Choosing operators to bound an electron attachment energy: H₅⁻ as a trigonal bipyramid with edges of 0.80 Å

H₅⁻, as a trigonal bipyramid (apexes last) with edges of 0.80 Å. We keep all 6 electrons, in 5 atom-centred combinations of RHF/6-31G orbitals. They are 1 = s(H1), 2 = s(H2), 3 = s(H3), 4 = s(H4), 5 = s(H5).

Let a_p and b_p remove an up and a down electron from orbital p, and E_pq = a_p†a_q + b_p†b_q. Then H = Σ h_pq E_pq + ½ Σ (pq|rs) (E_pq E_rs − δ_qr E_ps) is defined by these rounded integrals, with h_pq = h_qp and (pq|rs) = (qp|rs) = (rs|pq). Any others are set to zero. That can drop small repulsion integrals, apart from their mean field, which we add to h. With that and the rounding, this H is only a model of the active space. Energies are in millihartree.
h11 = −2274, h22 = −2392, h33 = −2392, h44 = −2081, h55 = −2081, h12 = −361, h13 = −361, h14 = −316, h15 = −316, h23 = −217, h24 = −314, h25 = −314, h34 = −314, h35 = −314, h45 = 84
(11|11) = 607, (11|22) = 446, (11|33) = 446, (11|44) = 425, (11|55) = 425, (22|22) = 810, (22|33) = 458, (22|44) = 455, (22|55) = 455, (33|33) = 810, (33|44) = 455, (33|55) = 455, (44|44) = 795, (44|55) = 321, (55|55) = 795
(12|12) = 36, (13|13) = 36, (14|14) = 11, (15|15) = 11, (23|23) = 11, (24|24) = 11, (25|25) = 11, (34|34) = 11, (35|35) = 11, (45|45) = 11
(11|12) = 60, (11|13) = 60, (11|14) = 9, (11|15) = 9, (11|23) = 4, (11|24) = 5, (11|25) = 5, (11|34) = 5, (11|35) = 5, (11|45) = 17, (22|12) = 92, (22|13) = 34, (22|14) = 5, (22|15) = 5, (22|23) = 4, (22|24) = 14, (22|25) = 14, (22|34) = 7, (22|35) = 7, (22|45) = 20, (33|12) = 34, (33|13) = 92, (33|14) = 5, (33|15) = 5, (33|23) = 4, (33|24) = 7, (33|25) = 7, (33|34) = 14, (33|35) = 14, (33|45) = 20, (44|12) = 40, (44|13) = 40, (44|14) = 11, (44|15) = −3, (44|23) = 4, (44|24) = 13, (44|25) = −2, (44|34) = 13, (44|35) = −2, (44|45) = 46, (55|12) = 40, (55|13) = 40, (55|14) = −3, (55|15) = 11, (55|23) = 4, (55|24) = −2, (55|25) = 13, (55|34) = −2, (55|35) = 13, (55|45) = 46
(12|13) = 13, (12|14) = 3, (12|15) = 3, (12|24) = 3, (12|25) = 3, (12|45) = 5, (13|14) = 3, (13|15) = 3, (13|34) = 3, (13|35) = 3, (13|45) = 5, (14|15) = −4, (24|25) = −3, (34|35) = −3

Let E₁ be the lowest energy of this finite-basis H for 6 electrons with total spin 0 (sector 1), and E₂ that for 7 electrons with total spin 1/2 (sector 2), in the same orbitals. To bound E₂ − E₁ we need both energies from both sides. ⟨H⟩ is linear in the moments γ_pq = ⟨E_pq⟩ and Γ(pq|rs) = ⟨E_pq E_rs⟩ − δ_qr γ_ps, the spin-free one- and two-electron reduced density matrices (RDMs). As H is real, we can take the state to be real, with γ_pq = γ_qp and Γ(pq|rs) = Γ(rs|pq) = Γ(qp|sr). Minimizing ⟨H⟩ over all values of the moments that meet a chosen set of necessary conditions is a semidefinite program, and gives a lower bound (the variational 2-RDM method, or bootstrap).

Our operators are the excitations E_pq, the triplet excitations M_pq = √6 b_p†a_q, the singlet pairs S_pq = b_q a_p + b_p a_q, the triplet pairs T_pq = √6 a_q a_p, the hole pairs S† and T†, and c_p = √2 a_p and c†. The square roots only clear fractions. Averaging a state over all directions of its spin leaves γ and Γ unchanged, so we always do so, for trial states too. Then γ and Γ determine the averages of our operators' products. Normal ordering gives
⟨S_pq†S_rs⟩ = Γ(pr|qs) + Γ(ps|qr)
⟨T_pq†T_rs⟩ = Γ(pr|qs) − Γ(ps|qr)
For holes, add 2δ_pq w_rs + 2δ_rs w_pq − δ_ps w_rq − δ_rq w_ps to each Γ(pq|rs), where w = δ − γ.

The N-representability conditions that we impose are:
- Sum rules, two for the number of electrons and one for the total spin: in sector 1, Σ γ_pp = 6, Σ_r Γ(pq|rr) = 5γ_pq and Σ_r Γ(pr|rq) = −γ_pq, and in sector 2, Σ γ_pp = 7, Σ_r Γ(pq|rr) = 6γ_pq and Σ Γ(pq|qp) = −12.
- Box bounds: 0 ≤ γ_pp ≤ 2, 0 ≤ Γ(pp|qq) ≤ 4, and any other γ is within ±1 and Γ within ±2.
- ⟨A†A⟩ ≥ 0 for each single operator A above.
- The square O†O has ⟨O†O⟩ ≥ 0 for every real combination O of the operators in a chosen basis, so that their moment matrix ⟨A†B⟩ is positive semidefinite. It has a block for each type of operator, and the constant 1 counts as type E. Complete blocks give the P (S, T), Q (S†, T†) and G (E, M) conditions.

This H is small enough to diagonalize, so we do that first. To make a trial state for each sector, we take the main kets of its exact lowest state, and optimize and round their amplitudes. Each trial state, which we don't normalize, gives an upper bound. In its kets, pq creates the singlet pair a_p†b_q† + a_q†b_p†, pp creates a_p†b_p†, and a lone p creates a_p†.
ψ₁ = 100|11 23 45⟩ − 79|11 24 55⟩ − 79|11 25 44⟩ − 79|11 34 55⟩ − 79|11 35 44⟩ − 78|11 23 44⟩ − 78|11 23 55⟩ + 77|11 22 45⟩ + 77|11 33 45⟩ − 71|11 44 55⟩ − 60|11 22 44⟩ − 60|11 22 55⟩ − 60|11 33 44⟩ − 60|11 33 55⟩ − 53|14 23 55⟩ − 53|15 23 44⟩ + 44|12 44 55⟩ + 44|13 44 55⟩ − 39|14 22 55⟩ − 39|14 33 55⟩ − 39|15 22 44⟩ − 39|15 33 44⟩ − 28|23 44 55⟩ − 18|22 44 55⟩ − 18|33 44 55⟩ − 4|22 33 45⟩ + 3|22 33 44⟩ + 3|22 33 55⟩ + 3|22 34 55⟩ + 3|22 35 44⟩ + 3|24 33 55⟩ + 3|25 33 44⟩
Its energy is U₁ ≈ −8316.524, and its correlation energy, counted from the determinant of its most occupied natural orbitals, is 31. The orbitals hold 1.77, 0.83, 0.83, 1.28 and 1.28 electrons, each rounded separately.

ψ₂ = 100|11 24 55 3⟩ + 100|11 25 44 3⟩ − 93|11 22 45 3⟩ + 93|11 33 45 2⟩ + 74|11 22 44 3⟩ + 74|11 22 55 3⟩ − 74|11 33 44 2⟩ − 74|11 33 55 2⟩ + 50|11 23 44 5⟩ + 50|11 23 55 4⟩ + 49|14 22 55 3⟩ − 49|14 33 55 2⟩ + 49|15 22 44 3⟩ − 49|15 33 44 2⟩ − 45|11 44 55 2⟩ + 45|11 44 55 3⟩ + 37|11 22 44 5⟩ + 37|11 22 55 4⟩ − 37|11 33 44 5⟩ − 37|11 33 55 4⟩ − 28|12 44 55 3⟩ + 28|13 44 55 2⟩ + 24|22 44 55 3⟩ − 24|33 44 55 2⟩ − 21|22 44 55 1⟩ + 21|33 44 55 1⟩
Its energy is U₂ ≈ −7728.501, and its correlation energy, counted from the determinant of its most occupied natural orbitals, is 20. The orbitals hold 1.78, 1.30, 1.30, 1.31 and 1.31 electrons. We also solve each sector with complete blocks beforehand, and use those bounds and the exact energies to decide when to stop.

Each sector's gap is its U minus its lower bound, a gain is a rise of that bound, and the window on E₂ − E₁ is the sum of the two gaps. We use one basis for both sectors. We start from 51 operators, and add 12 by a quick search in sector 1 that, after each solve, takes the candidate with the highest estimated gain per operator. That gives this basis:
Complete blocks: E, M
Block S†: all but S12†, S13† and S15†
The bounds are then −8323.71 and −7732.75.

At each step we look for single operators or groups of up to three that would rule out either sector's minimizer, and shortlist them by cheap estimates that use the trial states. We try each candidate by solving both sectors again, and keep the one that narrows the window most per operator. Those that we show or work through are picked afterwards: the winner, the best for each sector alone, and a sample that favours the better ones. We give each with the lowest eigenvalue that its block would have at each sector's minimizer. It can gain only where that is negative. Choices are made before rounding, and ties or very near ties are broken arbitrarily. Gains, losses and computed bounds follow from the rounded gaps, so a very small gain or loss shows as zero. Moments, matrix entries, weights and other diagnostics are each rounded from unrounded values, so they can disagree in the last digits, or show as zero when small. Numbers are computed in floating point unless they are called proved. Proved bounds are rounded outwards, and their differences come from the printed numbers. By the minimizer we mean the optimal moments, taken near their analytic centre if they aren't unique.

The dual solution is a certificate: it writes ⟨H⟩ as the bound plus nonnegative terms, such as weighted squares. A term's slack is its value in ψ, so the slacks add up to the gap and show where the bound, or ψ, falls short. In a tight certificate, an operator's square can therefore have a large weight only if the operator nearly annihilates ψ. A certificate's split into squares isn't unique, so squares that we quote in different places can come from different splits.

Step 1. The gaps are 7.19 and 4.25. We try 9 candidates, and show 8.
The minimizer in sector 1 has γ23 = 0.783 (0.806 in ψ₁; coefficient −434 in ⟨H⟩, counting every term with this moment) and γ22 = 0.846 (0.833 in ψ₁). For A = T12†, B = T25† and C = T13†,
⟨A†A⟩ = 6 − 3γ11 − 3γ22 + Γ(11|22) − Γ(12|21) = 0.3494
⟨A†B⟩ = 3γ15 + Γ(12|25) − Γ(15|22) = 0.6069, ⟨B†B⟩ = 6 − 3γ22 − 3γ55 + Γ(22|55) − Γ(25|52) = 1.066
⟨A†C⟩ = −3γ23 + Γ(11|23) − Γ(12|31) = −0.3061, ⟨B†C⟩ = Γ(12|35) − Γ(15|32) = −0.577, ⟨C†C⟩ = 6 − 3γ11 − 3γ33 + Γ(11|33) − Γ(13|31) = 0.349
So O = A − 0.8B − 0.5C has ⟨O†O⟩ = −0.0077, against 0.015 in ψ₁.
add | eigenvalue in sector 1 | in sector 2 | gain in sector 1 | in sector 2
S12† | −0.010 | −0.0028 | 0.93 | 0.29
S13† | −0.010 | −0.0028 | 0.93 | 0.29
S15† | −0.019 | −0.0017 | 1.42 | 0.09
T12†, T13†, T25† | −0.0045 | 0.0040 | 0.05 | 0.00
T12†, T13†, T35† | −0.0045 | 0.0040 | 0.05 | 0.00
T23†, T24† | 0.0074 | −0.0015 | 0.00 | 0.01
T23†, T34† | 0.0074 | −0.0015 | 0.00 | 0.01
T23†, T34†, T35† | 0.0022 | −0.0082 | 0.00 | 0.47
We keep S15†, which puts a singlet pair into s(H1) and s(H5). The operator S15† + 0.6 S55† puts an electron into the bonding combination of s(H1) and s(H5), φ1 + 0.6φ5 (where φ_p is orbital p), which already holds 2.00 electrons. So its square averages to only 0.0024 in ψ₁, against 0.17 for S15† alone. The new certificate in sector 1 has S15† in the square of S15† + 0.89 S14† + 0.8 S44† + 0.79 S55† + 0.38 S11† + …, with weight 56, and its cross terms with S15† supply −263 of the coefficient −632 of γ15 in ⟨H⟩.

Step 2. The gaps are 5.77 and 4.16. We try 8 candidates, and show 6.
Sector 1. Slack in each block or other part of the certificate, leaving out any that rounds to zero: E 3.0, M 1.3, S† 1.5.
The minimizer in sector 2 has Γ(12|21) = −1.111 (−1.105 in ψ₂; coefficient 36 in ⟨H⟩) and Γ(35|44) = 0.5889 (0.5918 in ψ₂; coefficient −4 in ⟨H⟩). For A = S12†, B = S34† and C = S45†,
⟨A†A⟩ = 2 − γ11 − γ22 + Γ(11|22) + Γ(12|21) = 0.1008
⟨A†B⟩ = Γ(13|24) + Γ(14|23) = 0.0251, ⟨B†B⟩ = 2 − γ33 − γ44 + Γ(33|44) + Γ(34|43) = 0.3315
⟨A†C⟩ = Γ(14|25) + Γ(15|24) = 0.1629, ⟨B†C⟩ = −γ35 + Γ(34|45) + Γ(35|44) = −0.2900, ⟨C†C⟩ = 2 − γ44 − γ55 + Γ(44|55) + Γ(45|54) = 0.588
So O = A − 0.6B − 0.55C has ⟨O†O⟩ = −0.0027, against 0.0015 in ψ₂.
add | eigenvalue 1 | eigenvalue 2 | gain 1 | gain 2
S12† | −0.0059 | −0.0028 | 0.45 | 0.32
S13† | −0.0059 | −0.0028 | 0.45 | 0.32
T12†, T13†, T23† | −0.011 | −0.0023 | 0.38 | 0.08
T23†, T24†, T25† | 0.0038 | −0.0070 | 0.00 | 0.48
T23†, T25† | 0.0083 | −0.00079 | 0.00 | 0.00
T23†, T34†, T35† | 0.0038 | −0.0070 | 0.00 | 0.48
We keep S12†, which puts a singlet pair into s(H1) and s(H2). The operator S12† + 0.6 S24† puts an electron into the bonding combination of s(H1) and s(H4), φ1 + 0.6φ4, which already holds 2.00 electrons. So its square averages to only 0.0025 in ψ₁, against 0.15 for S12† alone. The new certificate in sector 1 has S12† in the square of S22† + 0.87 S24† + 0.87 S25† + 0.5 S12† + …, with weight 67.

Step 3. The gaps are 5.32 and 3.84. We try 7 candidates, and show 4.
Sector 2. Terms with most slack, taking at most one from each block: the square of E22 + 0.47 E34 + 0.47 E35 − 1.49 + … with weight 137 has 1.5; the square of S24† − S25† − 0.8 S34† + 0.8 S35† + … with weight 42 has 0.8.
The minimizer in sector 1 has γ23 = 0.785 (0.806 in ψ₁; coefficient −434 in ⟨H⟩) and γ33 = 0.844 (0.833 in ψ₁). For A = T23†, B = T13† and C = T12†,
⟨A†A⟩ = 6 − 3γ22 − 3γ33 + Γ(22|33) − Γ(23|32) = 0.988
⟨A†B⟩ = −3γ12 + Γ(12|33) − Γ(13|32) = 0.582, ⟨B†B⟩ = 6 − 3γ11 − 3γ33 + Γ(11|33) − Γ(13|31) = 0.348
⟨A†C⟩ = 3γ13 + Γ(12|23) − Γ(13|22) = −0.583, ⟨B†C⟩ = −3γ23 + Γ(11|23) − Γ(12|31) = −0.318, ⟨C†C⟩ = 6 − 3γ11 − 3γ22 + Γ(11|22) − Γ(12|21) = 0.356
So O = A − 0.9B + 0.8C has ⟨O†O⟩ = −0.025, against 0.0020 in ψ₁.
add | eigenvalue 1 | eigenvalue 2 | gain 1 | gain 2
S13† | −0.0061 | −0.0036 | 0.61 | 0.43
T12†, T13†, T23† | −0.011 | −0.0017 | 0.44 | 0.05
T23†, T24† | 0.0077 | −0.00085 | 0.00 | 0.01
T23†, T24†, T25† | 0.0030 | −0.0070 | 0.00 | 0.51
We keep S13†, which puts a singlet pair into s(H1) and s(H3). The operator S13† + 0.6 S34† puts an electron into the bonding combination of s(H1) and s(H4), φ1 + 0.6φ4, which already holds 2.00 electrons. So its square averages to only 0.0025 in ψ₁, against 0.15 for S13† alone. The new certificate in sector 1 has S13† in the square of S34† + S35† + 0.93 S33† + 0.83 S13† + …, with weight 38.

Step 4. The gaps are 4.71 and 3.41. We try 7 candidates.
Sector 1. Terms with most slack: the square of E22 − E33 − 0.58 E24 − 0.58 E25 + … with weight 28 has 1.1; the square of S23† + 0.7 S22† + 0.7 S33† + 0.66 S24† + … with weight 74 has 0.6.
The minimizer in sector 1 has γ23 = 0.787 (0.806 in ψ₁; coefficient −434 in ⟨H⟩) and γ22 = 0.842 (0.833 in ψ₁). For A = T23†, B = T12† and C = T13†,
⟨A†A⟩ = 6 − 3γ22 − 3γ33 + Γ(22|33) − Γ(23|32) = 0.990
⟨A†B⟩ = 3γ13 + Γ(12|23) − Γ(13|22) = −0.584, ⟨B†B⟩ = 6 − 3γ11 − 3γ22 + Γ(11|22) − Γ(12|21) = 0.352
⟨A†C⟩ = −3γ12 + Γ(12|33) − Γ(13|32) = 0.584, ⟨B†C⟩ = −3γ23 + Γ(11|23) − Γ(12|31) = −0.319, ⟨C†C⟩ = 6 − 3γ11 − 3γ33 + Γ(11|33) − Γ(13|31) = 0.352
So O = A + 0.9B − 0.9C has ⟨O†O⟩ = −0.025, against 0.0041 in ψ₁.
add | eigenvalue 1 | eigenvalue 2 | gain 1 | gain 2
T12†, T13†, T23† | −0.011 | −0.0027 | 0.53 | 0.18
T12†, T23† | 0.0057 | −0.00093 | 0.00 | 0.02
T13†, T23† | 0.0057 | −0.00093 | 0.00 | 0.02
T14†, T15† | 0.0089 | −0.000074 | 0.00 | 0.01
T23†, T24†, T25† | 0.0033 | −0.0053 | 0.00 | 0.30
T23†, T25†, T34† | −0.0063 | −0.0043 | 0.08 | 0.13
T23†, T34†, T35† | 0.0033 | −0.0053 | 0.00 | 0.30
We keep T12†, T13† and T23†. To see why T12† and T23† go together, note that T12†|14 23 55⟩ = −T23†|11 24 55⟩. These kets have amplitudes −53 and −79 in ψ₁, so they cancel in T12† + 0.67 T23†. Its square averages to 0.016 in ψ₁, against 0.35 for T12† alone. The new certificate in sector 1 has T23† in the square of T23† + 0.86 T12† − 0.86 T13†, with weight 34.

Step 5. The gaps are 4.18 and 3.23. We try 12 candidates, and show 6.
The minimizer in sector 2 has Γ(13|22) = −0.232 (−0.236 in ψ₂; coefficient 68 in ⟨H⟩). For A = T23†, B = T12†, C = T24† and D = T13†,
⟨A†A⟩ = 6 − 3γ22 − 3γ33 + Γ(22|33) − Γ(23|32) = 0.6568
⟨A†B⟩ = 3γ13 + Γ(12|23) − Γ(13|22) = −0.3303, ⟨B†B⟩ = 6 − 3γ11 − 3γ22 + Γ(11|22) − Γ(12|21) = 0.1671
⟨A†C⟩ = −3γ34 + Γ(22|34) − Γ(23|42) = −0.5734, ⟨B†C⟩ = 3γ14 + Γ(12|24) − Γ(14|22) = 0.2863, ⟨C†C⟩ = 6 − 3γ22 − 3γ44 + Γ(22|44) − Γ(24|42) = 0.5022
⟨A†D⟩ = −3γ12 + Γ(12|33) − Γ(13|32) = 0.3303, ⟨B†D⟩ = −3γ23 + Γ(11|23) − Γ(12|31) = −0.1651, ⟨C†D⟩ = Γ(12|34) − Γ(14|32) = −0.2863, ⟨D†D⟩ = 6 − 3γ11 − 3γ33 + Γ(11|33) − Γ(13|31) = 0.1671
So O = A + 0.55B + 0.52C − 0.5D has ⟨O†O⟩ = −0.0016, against 0.0044 in ψ₂.
add | eigenvalue 1 | eigenvalue 2 | gain 1 | gain 2
T14† | 0 | −0.000002 | 0.00 | 0.00
T24† | −0.00094 | −0.0010 | 0.01 | 0.03
T24†, T25†, T35† | −0.0043 | −0.0052 | 0.10 | 0.30
T24†, T25† | −0.0029 | −0.0049 | 0.05 | 0.22
T24†, T35† | −0.0030 | −0.0036 | 0.03 | 0.13
T34† | −0.00094 | −0.0010 | 0.01 | 0.03
We keep T24†, T25† and T35†.

Step 6. The gaps are 4.08 and 2.931. We try 6 candidates.
The minimizer in sector 2 has this moment matrix. For A = T23†, B = T34† and C = T35†,
⟨A†A⟩ = 6 − 3γ22 − 3γ33 + Γ(22|33) − Γ(23|32) = 0.6606
⟨A†B⟩ = 3γ24 + Γ(23|34) − Γ(24|33) = 0.5738, ⟨B†B⟩ = 6 − 3γ33 − 3γ44 + Γ(33|44) − Γ(34|43) = 0.498
⟨A†C⟩ = 3γ25 + Γ(23|35) − Γ(25|33) = 0.5732, ⟨B†C⟩ = −3γ45 + Γ(33|45) − Γ(34|53) = 0.486, ⟨C†C⟩ = 6 − 3γ33 − 3γ55 + Γ(33|55) − Γ(35|53) = 0.502
So O = A − 0.7B − 0.5C has ⟨O†O⟩ = −0.0062, against 0.0059 in ψ₂.
add | eigenvalue 1 | eigenvalue 2 | gain 1 | gain 2
T14† | −0.0026 | −0.0010 | 0.02 | 0.012
T14†, T15†, T34† | −0.0071 | −0.0043 | 0.16 | 0.324
T14†, T34† | −0.0057 | −0.0042 | 0.16 | 0.320
T15† | −0.0030 | −0.00086 | 0.02 | 0.011
T34† | −0.0038 | −0.0042 | 0.16 | 0.311
T45† | −0.00017 | −0.0015 | 0.00 | 0.019
We keep T34†, which puts a triplet pair into s(H3) and s(H4). The new certificate in sector 2 has T34† in the square of T23† − 0.31 T34† − 0.31 T35† + 0.25 T24† + …, with weight 160, and its cross terms with T34† supply −294 of the coefficient −628 of γ24 in ⟨H⟩.

With 10 operators added, the gaps are 3.92 and 2.620. We stop here, because our limited search finds no candidate that gains much per operator, though a wider one might. Complete blocks would leave 2.111 and 2.457. This is what each of the earlier choices is now worth:
operators | loss in sector 1 if removed | in sector 2
S15† | 0.52 | 0.029
S12† | 0.51 | 0.210
S13† | 0.51 | 0.210
T12†, T13†, T23† | 0.79 | 0.79
T24†, T25†, T35† | 0.25 | 0.58

The sum-of-squares certificate for the conditions that we chose, rounded to rational numbers and verified in exact arithmetic, proves E₁ ≥ −8320.45. These are some of its main squares:
weight | operator | slack
184 | E44 + 0.61 E45 − 0.46 E54 − 0.79 + … | 0.19
124 | S23† + 0.66 S22† + 0.66 S33† + 0.64 S24† + … | 0.46
39 | M54 + 0.76 M14 + 0.5 M42 + 0.5 M43 + … | 0.27
33 | M15 + 0.95 M45 + 0.55 M14 + 0.5 M52 + … | 0.15
Note that S22†|11 33 45⟩ = −S23†|11 23 45⟩. These kets have amplitudes 77 and 100 in ψ₁, so they cancel in S22† + 0.77 S23†. Its square averages to 0.43 in ψ₁, against 1.2 for S22† alone.

The sum-of-squares certificate for the conditions that we chose, rounded to rational numbers and verified in exact arithmetic, proves E₂ ≥ −7731.122. These are some of its main squares:
weight | operator | slack
283 | S45† − 0.42 S12† − 0.42 S13† − 0.37 S23† + … | 0.02
159 | E33 − 0.73 E22 + 0.48 E23 − 0.74 + … | 0.72
155 | E55 + 0.81 E15 − 0.79 E44 − 0.61 + … | 0.28
47 | M54 + 0.87 M45 − 0.76 M11 + 0.69 M24 + … | 0.27

With the trial states, we have proved −8320.45 ≤ E₁ ≤ −8316.52 and −7731.13 ≤ E₂ ≤ −7728.50, and so 585.39 ≤ E₂ − E₁ ≤ 591.95. In particular, sector 1 is the lower. This holds for this rounded H, and is not a bound for the real molecule. Our earlier diagonalization gave E₂ − E₁ ≈ 588.69.